Forces and potentials from energy bounds for ¹Σg⁺ and ³Σu⁺ in two electrons on three charges 1/2 (line, R = 5 bohr)

Two electrons move in the continuum around fixed point charges: X(1), X(2) and X(3) lie on a line in that order, with spacing R, where R = 5. In atomic units Ĥ = h₁ + h₂ + 1/r₁₂, with h = −∇²/2 − (1/2)/r_X(1) − (1/2)/r_X(2) − (1/2)/r_X(3). Energies omit the Coulomb energy among the centres, 2·(1/4)/5 + (1/4)/10 = 0.125. The point group is D∞h, of whose rotations about the z axis only multiples of 45° are used to sort the states. In each of the sectors ¹Σg⁺ (totally symmetric) and ³Σu⁺ (transforming like z), the levels are E₀ ≤ E₁ ≤ …, with each multiplet counted once. What does an enclosure of E₀ prove about the exact state?

Bounds are rounded outwards (lower ones and ρ down, upper ones up), and the factor 2λ + 2c − s is rounded up. Relative widths come from the printed numbers.

Certified lower bounds on the levels of h include −0.3337 (1σg), −0.2701 (1σu), −0.2162 (2σg) and −0.1120 (2σu). Their sums bound the levels of Ĥ, as the repulsion is positive. Bazley's projection, 1/r₁₂ ≥ (Q r₁₂ Q)⁻¹ with Q spanned by the pairs of 43 orbitals, restores part of it:

sector | some low configurations without repulsion | Bazley's E₀ ≥ | Bazley's E₁ ≥
¹Σg⁺ | (1σg)² −0.6674, 1σg 2σg −0.5499, (1σu)² −0.5402 | −0.4718 | −0.3847
³Σu⁺ | 1σg 1σu −0.6038, 1σu 2σg −0.4863, 1σg 2σu −0.4457 | −0.4648 | −0.3847

A normalized ψ of K correlated Gaussians has λ = ⟨Ĥ⟩ and r = (Ĥ − λ)ψ. Even with half its kinetic energy, h is certified to stay above −0.48. So with T the electrons' kinetic energy and any s > 0, Ĥ + c ≥ (T + s)/2 for c = 0.96 + s/2. Given ρ ≤ E₁ and μ ≥ ⟨r|(Ĥ + c)⁻¹|r⟩, the weighted Temple inequality bounds λ − E₀ by ε = μ(ρ + c)/(ρ − λ). Where Bazley's bound on E₀ is closer, ε is the distance to that. The part χ of ψ orthogonal to the exact state lies above ρ and has ⟨χ|Ĥ − E₀|χ⟩ ≤ ε, so ‖χ‖² ≤ b = ε/(ρ − λ) and ⟨χ|T|χ⟩ ≤ τ = 2ε + (2λ + 2c − s)b. By hydrogen's inequality ⟨χ|1/r|χ⟩ ≤ ‖χ‖‖∇χ‖, its 1/r₁₂ is at most √(bτ), and its Σ1/r over both electrons twice that. For an operator A ≥ 0, √⟨A⟩ obeys the triangle inequality, so the exact mean lies between the two values (√⟨ψ|A|ψ⟩ ± √⟨χ|A|χ⟩)², once the larger is divided by 1 − b. Each step is rounded outwards, with μ covering the rounding of λ, and each ± has one more unit in its last digit for the rounding of the root before it.

¹Σg⁺ has ρ = −0.385, s = 0.2 and c = 1.06. Some smaller bases give:

K | λ | μ | ε | b | τ | √(T in ψ) ± √τ | exact T
32 | −0.470829 | 0.000116 | 0.000913 | 0.0107 | 0.0124 | 0.492 ± 0.113 | [0.14, 0.37]
64 | −0.4708694 | 1.13×10⁻⁵ | 0.0000889 | 0.00104 | 0.00120 | 0.4922 ± 0.0348 | [0.209, 0.279]
128 | −0.47087315 | 7.89×10⁻⁷ | 0.00000621 | 7.24×10⁻⁵ | 8.34×10⁻⁵ | 0.49223 ± 0.00915 | [0.233, 0.252]

At K = 256 (74 s), λ = −0.470873395 and μ = 9.93×10⁻⁸. Rounding up, ε = 0.000000781, b = 0.000000781/0.085873395 = 9.10×10⁻⁶, τ = 2·0.000000781 + 0.98·9.10×10⁻⁶ = 1.05×10⁻⁵ and √(bτ) = 9.78×10⁻⁶.

A | mean in ψ | its root ± √(bound in χ) | exact mean | relative width
T | 0.242287 | 0.49223 ± 0.00326 | [0.2390, 0.2456] | 2.7%
1/r₁₂ | 0.136383 | 0.36930 ± 0.00314 | [0.1340, 0.1388] | 3.5%
Σ1/r_X(1) | 0.566202 | 0.75246 ± 0.00444 | [0.559, 0.573] | 2.5%
Σ1/r_X(2) | 0.566684 | 0.75278 ± 0.00444 | [0.560, 0.574] | 2.5%

³Σu⁺ has ρ = −0.385, s = 0.2 and c = 1.06. Some smaller bases give:

K | λ | μ | ε | b | τ | √(T in ψ) ± √τ | exact T
32 | −0.464126 | 7.15×10⁻⁵ | 0.000610 | 0.00771 | 0.00893 | 0.5163 ± 0.0946 | [0.17, 0.38]
64 | −0.4641509 | 6.32×10⁻⁶ | 0.0000539 | 0.000681 | 0.000789 | 0.5163 ± 0.0282 | [0.238, 0.297]
128 | −0.46415296 | 5.08×10⁻⁷ | 0.00000434 | 5.49×10⁻⁵ | 6.36×10⁻⁵ | 0.51632 ± 0.00799 | [0.258, 0.275]

At K = 256 (76 s), λ = −0.464153118 and μ = 7.16×10⁻⁸. Rounding up, ε = 0.000000611, b = 0.000000611/0.079153118 = 7.72×10⁻⁶, τ = 2·0.000000611 + 1.00·7.72×10⁻⁶ = 8.95×10⁻⁶ and √(bτ) = 8.32×10⁻⁶.

A | mean in ψ | its root ± √(bound in χ) | exact mean | relative width
T | 0.266585 | 0.51632 ± 0.00301 | [0.2634, 0.2698] | 2.4%
1/r₁₂ | 0.122112 | 0.34945 ± 0.00290 | [0.1200, 0.1242] | 3.4%
Σ1/r_X(1) | 0.591335 | 0.76898 ± 0.00409 | [0.585, 0.598] | 2.2%
Σ1/r_X(2) | 0.523029 | 0.72321 ± 0.00409 | [0.517, 0.529] | 2.3%

The total energy E is E₀ ∈ [λ − ε, λ] plus the centres' own 0.125. The virial theorem gives the force on a uniform stretch, −R dE/dR = E + ⟨T⟩:

state | E | E + ⟨T⟩ | dE/dR | the frame tends to
¹Σg⁺ | [−0.3459, −0.3458] | [−0.1069, −0.1002] | [0.0200, 0.0214] | shrink
³Σu⁺ | [−0.3392, −0.3391] | [−0.0758, −0.0693] | [0.0138, 0.0152] | shrink

The exact means are ordered as follows.
T: ¹Σg⁺ < ³Σu⁺
1/r₁₂: ³Σu⁺ < ¹Σg⁺
Σ1/r_X(1): ¹Σg⁺ < ³Σu⁺
Σ1/r_X(2): ³Σu⁺ < ¹Σg⁺